The one-dimensional soft-Coulomb model of H₄²⁺

Two electrons on a continuous line repel by w(r) = 1/√(r² + 1), in atomic units. Fixed nuclei of charges 1, 1, 1 and 1 at x = −3, −1, 1 and 3 attract each with v(x) = −1/√((x + 3)² + 1) − 1/√((x + 1)² + 1) − 1/√((x − 1)² + 1) − 1/√((x − 3)² + 1). E is the lowest singlet, and E′ the lowest triplet. Nuclear repulsion is not included.

Bounds, including those on v, orbital energies and Onsager's cost, are rounded outwards (lower ones down, upper ones up). Gaps and the percentage recovered come from the printed numbers.

Cutting the line at ±9 with Neumann conditions can only lower E, and v ≥ −0.471 outside. With one or two electrons out there, their repulsion dropped and the rest bounded as below, the energy is at least −1.979 − 0.471 = −2.450 or −2 × 0.471 = −0.942. So a lower bound for |x| < 9 holds on the whole line, up to −2.450.

At the nuclei, v(1) = −1/√17 − 1/√5 − 1 − 1/√5 = −2.137 and v(3) = −1/√37 − 1/√17 − 1/√5 − 1 = −1.854. Inside the cuts, orbitals 1 to 4 have energies of at least −1.979, −1.710, −1.409, −1.101. Dropping w gives E ≥ −2 × 1.979 = −3.958.

Onsager: w is positive definite, so the two electrons with countercharges 0.3, 0.6, 0.6 and 0.3 at −3, −1, 1 and 3 have energy ≥ 0, self-terms included. In place of their repulsion, v becomes −0.7/√((x + 3)² + 1) − 0.4/√((x + 1)² + 1) − 0.4/√((x − 1)² + 1) − 0.7/√((x − 3)² + 1), at a cost of ½(2 + 0.3² + 0.6² + 0.6² + 0.3²)w(0) + 0.72w(2) + 0.36w(4) + 0.09w(6) ≤ 1.875. The new levels inside the cuts give E ≥ −2 × 0.997 − 1.875 = −3.869, recovering 17% of w's effect (about 0.526).

A preliminary trial state gives E ≤ −3.43. Bazley's inequality w ≥ P[P(w + c)⁻¹P]⁻¹P − c holds for any projection P and shift c > 0. If P keeps the orbital products with energy under the cutoff −3.43 + c, all others stay at or above −3.43, and a finite matrix gives the bound. For the orbitals (1,1) alone, ⟨w⟩ ≈ 0.623 would become 1/1.8574 − 0.02 ≈ 0.518 at c = 0.02. The cutoff −3.41 keeps (1,1), (1,2) and (2,2), where 1/(w + 0.02) ≈ [[1.857, 0, −0.604], [0, 1.790, 0], [−0.604, 0, 2.703]]. From unrounded entries and orbital energies, H becomes [[−3.396, 0, 0.130], [0, −3.149, 0], [0.130, 0, −3.039]], which gives −3.439. The best trial state's main configurations in the first eight orbitals have these uncertified weights.
orbitals | energy | in that matrix's lowest state | in the best trial state
(1,1) | −2 × 1.979 = −3.958 | 0.9042 | 0.8128
(2,2) | −2 × 1.710 = −3.420 | 0.0958 | 0.1015
(1,3) | −1.979 − 1.409 = −3.388 | left out | 0.0842
(2,4) | −1.710 − 1.101 = −2.811 | left out | 0.0006
(3,3) | −2 × 1.409 = −2.818 | left out | 0.0006
all others | – | under 0.0005 | 0.0003

Rayleigh–Ritz with walls at ±9 gives upper bounds, and gaps are relative to w's effect, 0.526.
c | cutoff | Neumann states | lower | upper | gap | time
0.02 | −3.41 | 3 | −3.439 | −3.377 | 12% | 20 ms
0.7 | −2.73 | 9 | −3.4328 | −3.4317 | 0.21% | 20 ms
1.5 | −1.93 | 22 | −3.43239 | −3.43201 | 0.072% | 20 ms
3 | −0.43 | 64 | −3.432284 | −3.432207 | 0.015% | 30 ms
10 | 6.57 | 256 | −3.4322637 | −3.4322619 | 0.00034% | 70 ms
Neumann cuts at ±4 give −3.496 inside and −3.349 outside, and walls there give −3.381. Neumann cuts at ±6 give −3.433 inside and −2.744 outside, and walls there give −3.431. Altogether −3.4322637 ≤ E ≤ −3.4322619.

The same method encloses the other state.
state | bound without w (inside the cuts) | main orbitals and weight | lower | upper | minus E
lowest triplet | −3.689 | (1,2), 96% | −3.3555952 | −3.3555931 | [0.0766667, 0.0766706]

Moving the four nuclei gives:
spacings | nuclear repulsion | that plus E | E′ − E
1, 1, 1 | 3w(1) + 2w(2) + w(3) = 3.3320 | [−1.15906, −1.15905] | [0.37999, 0.38001]
1.5, 1.5, 1.5 | 3w(1.5) + 2w(3) + w(4.5) = 2.5135 | [−1.37325, −1.37324] | [0.17436, 0.17438]
2, 2, 2 | 3w(2) + 2w(4) + w(6) = 1.99111102 | [−1.4411527, −1.4411508] | [0.0766667, 0.0766706]
2.5, 2.5, 2.5 | 3w(2.5) + 2w(5) + w(7.5) = 1.6386 | [−1.45057, −1.45056] | [0.03407, 0.03409]
3.5, 3.5, 3.5 | 3w(3.5) + 2w(7) + w(10.5) = 1.2018 | [−1.40873, −1.40871] | [0.00778, 0.00780]
So along this path the total has a local minimum between (2, 2, 2) and (3.5, 3.5, 3.5).